Temple and Lehmann bounds for the Hellmann pseudopotential in the g wave

In the continuum in three dimensions, H = −½∇² + V(r) in atomic units, with V(r) = −1/r + 20e^(−r)/r. Bound the lowest level E with ℓ = 4, using N-term polynomials in r times r⁵ e^(−0.2r) or in r² times r⁵ e^(−0.0035r²) as reduced radial functions. Errors are relative to the binding energy.

Bounds are rounded outwards (lower ones down, upper ones up), and Temple's parameter ρ is rounded down. Errors and the gap come from the printed numbers.

Temple's bound, E ≥ ⟨H⟩ − σ²/(ρ − ⟨H⟩) with σ² = ⟨H²⟩ − ⟨H⟩², follows from (H − E)(H − ρ) ≥ 0. It needs a ρ above ⟨H⟩ and no higher than the rest of this sector's spectrum. Interval arithmetic shows V ≥ −1/r. That Coulomb potential, a constant plus ½[−b/r] with b = 2, adds ½[−b²/(2n + 10)²] to that constant for n nodes. It therefore has its second level at ½[−(2/12)²] ≈ −0.013889, so take ρ = −0.0139. For reference, node counting gives −0.0199972416 < E < −0.0199972415. The tables give the N-term Ritz upper bound, that state's variance and Temple bound, and Lehmann's lower bound. Brackets give errors from the middle of the node count's interval.

For u = r⁵ e^(−0.2r), Hu/u = 20e^(−r)/r − 0.02. ⟨e^(−r)/r⟩ = 1024/7061881225 ≈ 1.45004×10⁻⁷, so ⟨H⟩ ≈ −0.01999709992. The square is 0.0004 − 0.8e^(−r)/r + 400e^(−2r)/r², so ⟨H²⟩ ≈ 0.00040000000 − 0.00000011600 + 0.00000007056 ≈ 0.00039995456 and σ² ≈ 7.055×10⁻⁸. Temple subtracts (7.055×10⁻⁸)/0.006097 ≈ 0.00001157.
With u normalized and ru added, the matrices of 1, H and H² are S ≈ [[1, 27.5], [27.5, 825]], H ≈ [[−0.0199971, −0.549979], [−0.549979, −15.9998]] and G ≈ [[0.000399955, 0.0109978], [0.0109978, 0.314418]]. From the unrounded entries, Ritz's equation is λ² + 0.0327066763λ + 0.000254154617 ≈ 0. Lehmann's bound, the best Temple bound in the span, is the root below ρ of det(G − ρH − λ(H − ρS)), here λ² + 0.0216998252λ + 0.0000338556738 ≈ 0.
N | Ritz | its σ² | its Temple bound | Lehmann
1 | −0.01999709 (0.00076%) | 7.06×10⁻⁸ | −0.020009 (0.059%) | −0.020009 (0.059%)
2 | −0.01999710 (0.00071%) | 6.98×10⁻⁸ | −0.020009 (0.059%) | −0.020008 (0.054%)
3 | −0.01999711 (0.00066%) | 6.85×10⁻⁸ | −0.020009 (0.059%) | −0.020008 (0.054%)
4 | −0.01999712 (0.00061%) | 6.61×10⁻⁸ | −0.020008 (0.054%) | −0.0200036 (0.032%)
6 | −0.019997150 (0.00046%) | 5.71×10⁻⁸ | −0.0200066 (0.047%) | −0.0200020 (0.024%)
8 | −0.019997179 (0.00031%) | 4.35×10⁻⁸ | −0.0200044 (0.036%) | −0.0200010 (0.019%)
At N = 8 (80 ms), the Ritz state's innermost 1% of probability carries 99% of σ², and its outermost 1% carries under 1%. The node count's ρ = −0.01389 would take Lehmann's bound to −0.0199994 (0.011%).

For u = r⁵ e^(−0.0035r²), Hu/u = −1/r + 0.0385 − 0.0000245r² + 20e^(−r)/r. ⟨1/r⟩ = 64√70/(7875√π) ≈ 0.0383622, ⟨r²⟩ = 5500/7 ≈ 785.714 and ⟨e^(−r)/r⟩ ≈ 9.96041×10⁻⁹, so ⟨H⟩ ≈ −0.0191120. The square is 1/r² − 0.077/r + 0.00148225 + 0.000049r − 0.0000018865r² + 0.00000000060025r⁴ − 40e^(−r)/r² + 1.54e^(−r)/r − 0.00098r e^(−r) + 400e^(−2r)/r², so ⟨H²⟩ ≈ 0.001555556 − 0.002953889 + 0.001482250 + 0.001342677 − 0.001482250 + 0.000437938 − 0.000000050 + 0.000000015 − 0.000000001 + 0.000000001 ≈ 0.00038225 and σ² ≈ 0.00001698. Temple subtracts 0.00001698/0.005212 ≈ 0.003258.
Adding r²u gives S ≈ [[1, 785.714], [785.714, 729592]], H ≈ [[−0.019112, −15.0266], [−15.0266, −12978.1]] and G ≈ [[0.000382247, 0.298272], [0.298272, 249.789]]. From the unrounded entries, Ritz's equation is λ² + 0.0294796λ + 0.000198144 ≈ 0. Lehmann's is λ² + 0.0201298λ − 0.0000472519 ≈ 0.
N | Ritz | its σ² | its Temple bound | Lehmann
1 | −0.01911 (4.4%) | 0.0000170 | −0.0224 (12%) | −0.0224 (12%)
2 | −0.01911 (4.4%) | 0.0000169 | −0.0224 (12%) | −0.0223 (12%)
3 | −0.01978 (1.1%) | 8.12×10⁻⁶ | −0.0212 (6.0%) | −0.02072 (3.6%)
4 | −0.01979 (1.0%) | 7.91×10⁻⁶ | −0.0212 (6.0%) | −0.02071 (3.6%)
6 | −0.019931 (0.33%) | 4.29×10⁻⁶ | −0.02065 (3.3%) | −0.02033 (1.7%)
8 | −0.019970 (0.14%) | 2.47×10⁻⁶ | −0.02038 (1.9%) | −0.02016 (0.81%)
At N = 8 (2.5 s), the Ritz state's innermost 1% of probability carries 61% of σ², and its outermost 1% carries 4%.

With ρ = −0.0139, the tables give at best −0.0200010 ≤ E ≤ −0.019997179, a gap of 0.019%.